Heat-bath dynamics of the paths of a 4-state Markov chain

A doubly infinite sequence of the letters a, b, c, d is a stationary Markov chain, whose transition matrix is [[2,1,0,2], [3,0,2,0], [2,1,0,2], [1,2,2,0]]/5. At rate 1 each site is redrawn given all the others. Bound the generator's gap Δ in equilibrium.

All bounds are rounded outwards (lower ones down, upper ones up). The percentage width comes from the printed bounds.

Minus the generator is H = Σhᵢ, with projectors hᵢ = 1 − (conditional average over site i). In each context, with a dot for that site, the odds of a:b:c:d are
4:3:0:2 in a·a c·a
1:0:0:2 in a·b c·b
0:1:0:2 in a·c c·c
3:0:2:0 in b·a b·b b·d
1:3:2:0 in d·a
1:0:2:0 in d·b d·d
Elsewhere its value is forced.
The moves connect all fillings of 3 or more sites, so only constants are invariant.

H² is H plus anticommutators, and only nearby ones can be negative. They obey {hᵢ,hⱼ} ≥ −c(hᵢ + hⱼ), with c the largest canonical correlation below 1 between the two sites, given the rest. The leading cases, one for each nonzero value:
context | joint weights | c²
a··a | [[4,3,0,2], [3,0,2,0], [0,0,0,0], [2,6,4,0]] | 3645x² − 1665x + 178 = 0, x = 0.2861
a··b | [[4,0,0,8], [3,0,2,0], [0,0,0,0], [2,0,4,0]] | 1215x² − 810x + 32 = 0, x = 0.6245
a··c | [[0,1,0,2], [0,0,0,0], [0,0,0,0], [0,2,0,0]] | 4²/(3·2·3·2) = 4/9
a··d | [[4,0,0,0], [3,0,2,0], [0,0,0,0], [2,0,4,0]] | 8/27
d··a | [[4,3,0,2], [12,0,8,0], [8,6,0,4], [0,0,0,0]] | 43/90
d··b | [[1,0,0,2], [3,0,2,0], [2,0,0,4], [0,0,0,0]] | 8/15
d··d | [[1,0,0,0], [3,0,2,0], [2,0,0,0], [0,0,0,0]] | 1/5
So c ≤ 0.791: H² ≥ (1 − 2c)H has coefficient −0.582 and fails.

The transfer matrix on a, b, c, d is [[2,1,0,2], [3,0,2,0], [2,1,0,2], [1,2,2,0]]/5. From x(x − 1)(25x² + 15x + 4) = 0 its top eigenvalue is 1, with left vector (87, 45, 38, 50) and right (1, 1, 1, 1). So P(aa) = 87/550, P(ab) = 87/1100, P(ad) = 87/550, P(ba) = 27/220, P(bc) = 9/110, P(ca) = 19/275, P(cb) = 19/550, P(cd) = 19/275, P(da) = 1/22, P(db) = 1/11, P(dc) = 1/11.

Upper bounds. A test function Σₓe^(ikx)uₓ gives Δ ≤ f/S, its Dirichlet form over its variance, per site. Below, [w] is 1 where the string w occurs and 0 elsewhere. For u = [c] − [d] at k = π, f sums probability × rate × |change|² over one direction of each move that contributes: (d→a)a 1/22 × 4/9 × 1; (d→a)b 1/11 × 1/3 × 1; (d→b)a 1/22 × 1/3 × 1; (d→b)c 1/11 × 1/3 × 1; b(c→a) 9/110 × 3/5 × 1; d(c→a)a 2/55 × 1/6 × 1; d(c→a)b 1/55 × 1/3 × 1; d(c→a)d 2/55 × 1/3 × 1; d(c→b)a 2/55 × 1/2 × 1. S is the Fourier sum of the covariances at all distances, and both come from unrounded values. The best few distinct bounds from each length of string, with k the best multiple of π/2 or π/3 for each u:
u | mean | covariance at distance 0, 1, … | k | S | f | Δ ≤
[c] | 19/110 | 0.143, −361/12100, 703/60500 | π | 437/1925 | 151/1650 | 0.404
[d] | 5/22 | 85/484, −25/484, 7/2420 | π | 20/77 | 19/198 | 133/360
[b] − [c] | 7/220 | 0.376, −0.117, 0.0399 | π | 961/1400 | 127/550 | 0.337
[c] − [d] | −3/55 | 1201/3025, −493/3025, 439/15125 | π | 1412/1925 | 464/2475 | 0.256
[ad] | 87/550 | 0.133, −0.0250, −0.0124 | 2π/3 | 0.1832 | 271/2750 | 0.538
[db] | 1/11 | 10/121, −1/121, −1/121 | 2π/3 | 415/3641 | 19/330 | 0.506
Optimizing u on 2, 3, 4, 5 sites (7, 19, 52, 142 parameters, 0.1 s) gives Δ ≤ 0.176, 0.1629, 0.1618, 0.1616 at k = 13π/16.

Lower bounds. Let εₘ be the least nonzero level of m consecutive terms with the worst fixed boundary. Terms more than 1 apart commute, so their products are ≥ 0, and ‖h‖ ≤ 1. Squaring the block and adding its translates, as Knabe did, then gives Δ ≥ (mεₘ − 1)/(m − 1), which no length below makes positive. Gosset and Mozgunov's weights j(m + 1 − j) on the terms give (35/32)(ε₅ − 1/7) at m = 5. A semidefinite program also finds a γ for which H² − γH splits into positive m-term pieces and positive distant products, so Δ ≥ γ.
m | largest matrix | εₘ ≥ | that boundary | Gosset–Mozgunov | unknowns in the program | γ | seconds
2 | 8 | 0.2097 | a…b | none | 18 | fails (≈ −0.13) | 0.04
3 | 22 | 0.1444 | d…b | none | 195 | 0.114 | 0.1
4 | 60 | 0.1463 | d…c | none | 1630 | 0.1543 | 2
5 | 164 | 0.1612 | d…d | 0.0200 | – | not run | 0.1

So 0.1543 ≤ Δ ≤ 0.1616, a width of 4.5% of the upper bound.